A hexagon in the magnetic field B = 0.6

The vertices are (2, 0), (7, 0), (8, 3), (7, 6), (0, 5) and (0, 1). Bound the lowest eigenvalue λ₁ of the continuum (−i∇ − A)², with curl A = B and hard walls.

Bounds, including that on |A|, are rounded outwards (lower ones down, upper ones up). Percentages come from the printed bounds.

The flux is 0.6×40.5/2π = 3.87 quanta. Take A = B(−0.6y + 1.8, 0.4x − 1.7).

corner | A/B | squared
(2, 0) | (1.8, −0.9) | 4.05
(7, 0) | (1.8, 1.1) | 4.45
(8, 3) | (0, 1.5) | 2.25
(7, 6) | (−1.8, 1.1) | 4.45
(0, 5) | (−1.2, −1.7) | 4.33
(0, 1) | (1.2, −1.7) | 4.33

So |A| ≤ 2.11B, and by the triangle inequality no √λₙ moves faster than 2.11 per unit of B. If the bound so carried for level n exceeds Ritz value n − 1, Lehmann–Goerisch restores tight lower bounds below n. Each step thus spends at least one level. At B = 0, where Lehmann–Goerisch starts the chain from Liu's bound on a higher level, 0.49651 ≤ λ₁ ≤ 0.49653. Each row carries one bound to the next field, checks it against the Ritz value below it, and encloses λ₁ there.

at the old B | new B | carried bound | Ritz | λ₁
λ₂₅ ≥ 9.413 | 0.025 | (√9.413 − 0.05275)² ≥ 9.092 | λ₂₄ ≤ 8.913 | 0.4969 to 0.4970
λ₂₄ ≥ 8.825 | 0.03 | (√8.825 − 0.01055)² ≥ 8.762 | λ₂₃ ≤ 8.600 | 0.4970 to 0.4971
λ₂₂ ≥ 8.368 | 0.05 | (√8.368 − 0.0422)² ≥ 8.125 | λ₂₁ ≤ 8.004 | 0.4981 to 0.4982
λ₂₁ ≥ 7.957 | 0.055 | (√7.957 − 0.01055)² ≥ 7.897 | λ₂₀ ≤ 7.783 | 0.4984 to 0.4985
λ₂₀ ≥ 7.688 | 0.07 | (√7.688 − 0.03165)² ≥ 7.513 | λ₁₉ ≤ 7.361 | 0.4996 to 0.4997
λ₁₉ ≥ 7.302 | 0.09 | (√7.302 − 0.0422)² ≥ 7.075 | λ₁₈ ≤ 6.981 | 0.5016 to 0.5017
λ₁₈ ≥ 6.931 | 0.125 | (√6.931 − 0.07385)² ≥ 6.547 | λ₁₇ ≤ 6.467 | 0.5064 to 0.5065
λ₁₆ ≥ 6.281 | 0.145 | (√6.281 − 0.0422)² ≥ 6.071 | λ₁₅ ≤ 6.023 | 0.5098 to 0.5099
λ₁₅ ≥ 5.985 | 0.2 | (√5.985 − 0.11605)² ≥ 5.430 | λ₁₄ ≤ 5.375 | 0.5217 to 0.5218
λ₁₄ ≥ 5.359 | 0.215 | (√5.359 − 0.03165)² ≥ 5.213 | λ₁₃ ≤ 5.184 | 0.5256 to 0.5257
λ₁₃ ≥ 5.143 | 0.235 | (√5.143 − 0.0422)² ≥ 4.953 | λ₁₂ ≤ 4.878 | 0.5312 to 0.5313
λ₁₂ ≥ 4.856 | 0.25 | (√4.856 − 0.03165)² ≥ 4.717 | λ₁₁ ≤ 4.663 | 0.5357 to 0.5358
λ₁₁ ≥ 4.646 | 0.31 | (√4.646 − 0.1266)² ≥ 4.116 | λ₁₀ ≤ 4.073 | 0.5564 to 0.5565
λ₁₀ ≥ 4.059 | 0.365 | (√4.059 − 0.11605)² ≥ 3.604 | λ₉ ≤ 3.572 | 0.5789 to 0.5791
λ₉ ≥ 3.559 | 0.38 | (√3.559 − 0.03165)² ≥ 3.440 | λ₈ ≤ 3.415 | 0.5857 to 0.5858
λ₈ ≥ 3.403 | 0.41 | (√3.403 − 0.0633)² ≥ 3.173 | λ₇ ≤ 3.135 | 0.5999 to 0.6000
λ₇ ≥ 3.126 | 0.48 | (√3.126 − 0.1477)² ≥ 2.625 | λ₆ ≤ 2.582 | 0.6365 to 0.6366
λ₆ ≥ 2.577 | 0.535 | (√2.577 − 0.11605)² ≥ 2.217 | λ₅ ≤ 2.176 | 0.6686 to 0.6687
λ₅ ≥ 2.173 | 0.57 | (√2.173 − 0.07385)² ≥ 1.960 | λ₄ ≤ 1.949 | 0.6905 to 0.6906
λ₄ ≥ 1.938 | 0.6 | (√1.938 − 0.0633)² ≥ 1.765 | λ₃ ≤ 1.373 | 0.710137 to 0.710148

After 20 steps with 576 quintic functions (5.6 s), 0.710137 ≤ λ₁ ≤ 0.710148, a width of 0.0051% of the magnetic shift, which is about 0.710148 − 0.49651 = 0.213638. Also 0.9590 ≤ λ₂ ≤ 0.9592 and 1.372 ≤ λ₃ ≤ 1.373. The Landau bound λ₁ ≥ B reaches 84% of λ₁, and the diamagnetic bound, which is the field-free 0.49651, reaches 70%. Uncertified, the field-free state has the position covariance C ≈ [1.86, 0.066; 0.066, 0.991], so its shift B² det C/tr C ≈ 0.232 in the best linear gauge is 1.09 times the true one.